O(5) quantum rotors on the breathing pyrochlore lattice

Each site of the infinite breathing pyrochlore lattice (up and down tetrahedra share corners) has a unit vector n with 5 components, whose squared angular momentum L² has levels l(l + 3). A site has 3 up bonds and 3 down bonds.
H = ½ Σ L_i² − (3/2) Σ_up n_i·n_j − ¾ Σ_down n_i·n_j.
Bound the ground-state energy per site, e.

Bounds are rounded outwards (lower ones down, upper ones up). Gaps come from the printed bounds.

Write the coupling as −(27/8)n·γn, where the matrix γ has 2/9 on up bonds and 1/9 on down bonds. Then −1 ≤ γ ≤ 1, and dropping L² gives e ≥ −27/8. Next give each bond the share |γ_ij| of its ends' kinetic energy. Its ground state is rotation invariant, and there it is |γ_ij| times the pendulum L² − (27/4) cos θ, with cos θ = n_i·n_j, which is tridiagonal on the zonal harmonics C_l, since cos θ C_l = ((l + 3)C_(l+1) + l C_(l−1))/(2l + 3). Its off-diagonal entries are negative, so putting any positive numbers in place of the C_l bounds it by the least ratio of a row's value to its C_l. Successive ratios C_l/C_(l−1) = 0.274, 0.171, 0.116, 0.0961, 1, 1, … give at least −1.851. The shares add up to ½ per site, so e ≥ −0.926.

Completing a square gives L_i² ≥ div F_i − F_i² for any tangent field F_i. For a matrix B = b(γ), let F_i be the part of (Bn)_i tangent to the sphere, and s = n_i·(Bn)_i. Then L_i² ≥ 4(B_ii − s) + s² − (Bn)_i², and s² − 4s ≥ −4. What is left of H is a quadratic form in unit vectors, which its extreme eigenvalue bounds, so
e ≥ 2 tr b − 2 − ½ max(b² + (27/4)γ),
with the trace taken per site and the maximum over −1 ≤ γ ≤ 1. Closed walks, with steps u = 2/9 and v = 1/9, give tr γ² = 3u² + 3v² = 5/27, tr γ³ = 6u³ + 6v³ = 2/27, tr γ⁴ = 21u⁴ + 36u²v² + 21v⁴ = 167/2187, tr γ⁵ = 60u⁵ + 90u³v² + 90u²v³ + 60v⁵ = 340/6561 and tr γ⁶ = 183u⁶ + 459u⁴v² + 228u³v³ + 459u²v⁴ + 183v⁶ ≈ 0.0431, while tr γ = 0.
b = 2.63 − 1.28γ has tr b = 2.63 and b² + (27/4)γ = 6.9169 + 0.0172γ + 1.6384γ² ≤ 8.573, so e ≥ −1.027.
b = 2.69 − 1.37γ − 0.58γ² has tr b ≈ 2.58259 and b² + (27/4)γ = 7.2361 − 0.6206γ − 1.2435γ² + 1.5892γ³ + 0.3364γ⁴ ≤ 7.299, so e ≥ −0.485.
b = 2.69 − 1.28γ − 0.47γ² − 0.24γ³ has tr b ≈ 2.58519 and b² + (27/4)γ = 7.2361 − 0.1364γ − 0.8902γ² − 0.088γ³ + 0.8353γ⁴ + 0.2256γ⁵ + 0.0576γ⁶ ≤ 7.242, so e ≥ −0.451.
The spherical model's b = √(6.75 − (27/4)γ) has tr b ≥ 2.5066 by Gauss quadrature, so e ≥ −0.362, which is the spin-wave energy less 2.

From above, independent rotors with |ψ|² = exp(κ cos θ) have ⟨cos θ⟩ = m(κ) = I_(5/2)(κ)/I_(3/2)(κ) and energy ½κm − (27/8)m². At κ = 2.4, m = 0.4169 and e ≤ −0.086. The bound from a Jastrow state, |ψ|² = exp(−0.41 × potential energy), is only −0.170. Let |ψ|² be the distribution of the directions of Gaussian vectors, each component with covariance R = (27/4 + 0.36 − (27/4)γ)^(−1/2). Their correlation ρ ≥ 0.1894 and 0.09071 across bonds gives ⟨n_i·n_j⟩ = (128/(45π))ρ ₂F₁(½, ½; 7/2; ρ²) ≥ 0.1719 and 0.08217. The kinetic energy is ⅛ of the Fisher information under rotations, which forgetting the lengths can't raise. So it is at most (5/2)(R_ii (R⁻¹)_ii − 1) ≤ 0.2619, and e ≤ 0.2619 − 9/4 × 0.1719 − 9/8 × 0.08217 ≤ −0.217.

The table collects the lower bounds, by the degree of b. Gaps to −0.217 are relative to the best trial state's |e|, 0.217.
method | e ≥ | gap | seconds
single bonds | −0.926 | 327% | –
degree 1 | −1.027 | 373% | 0.005
degree 2 | −0.485 | 124% | 0.008
degree 3 | −0.451 | 108% | 0.01
degree 5 | −0.383 | 76% | 0.02
degree 8 | −0.367 | 69% | 0.08
square root | −0.362 | 67% | 0.1
So −0.362 ≤ e ≤ −0.217. Second-order perturbation theory gives −(3/2 × 9/4 + 3/2 × 9/16)/20 ≈ −0.211, above a trial state. Spin waves give −27/8 + 2 × 2.507 ≈ 1.64, above a trial state.

With N components, the coupling scaled as N(N − 1), and the better lower bound's gap relative to the size of the upper bound:
N | factor | e ≥ (bonds) | e ≥ (square root) | e ≤ | state | gap
2 | 0.1 | −0.0976 | −0.0662 | −0.0178 | Jastrow | 272%
3 | 0.3 | −0.286 | −0.140 | −0.056 | Gaussian | 150%
9 | 3.6 | −3.270 | −1.126 | −0.861 | Gaussian | 31%
16 | 12 | −10.80 | −3.51 | −3.02 | Gaussian | 16%
32 | 49.6 | −44.29 | −13.90 | −12.91 | Gaussian | 7.7%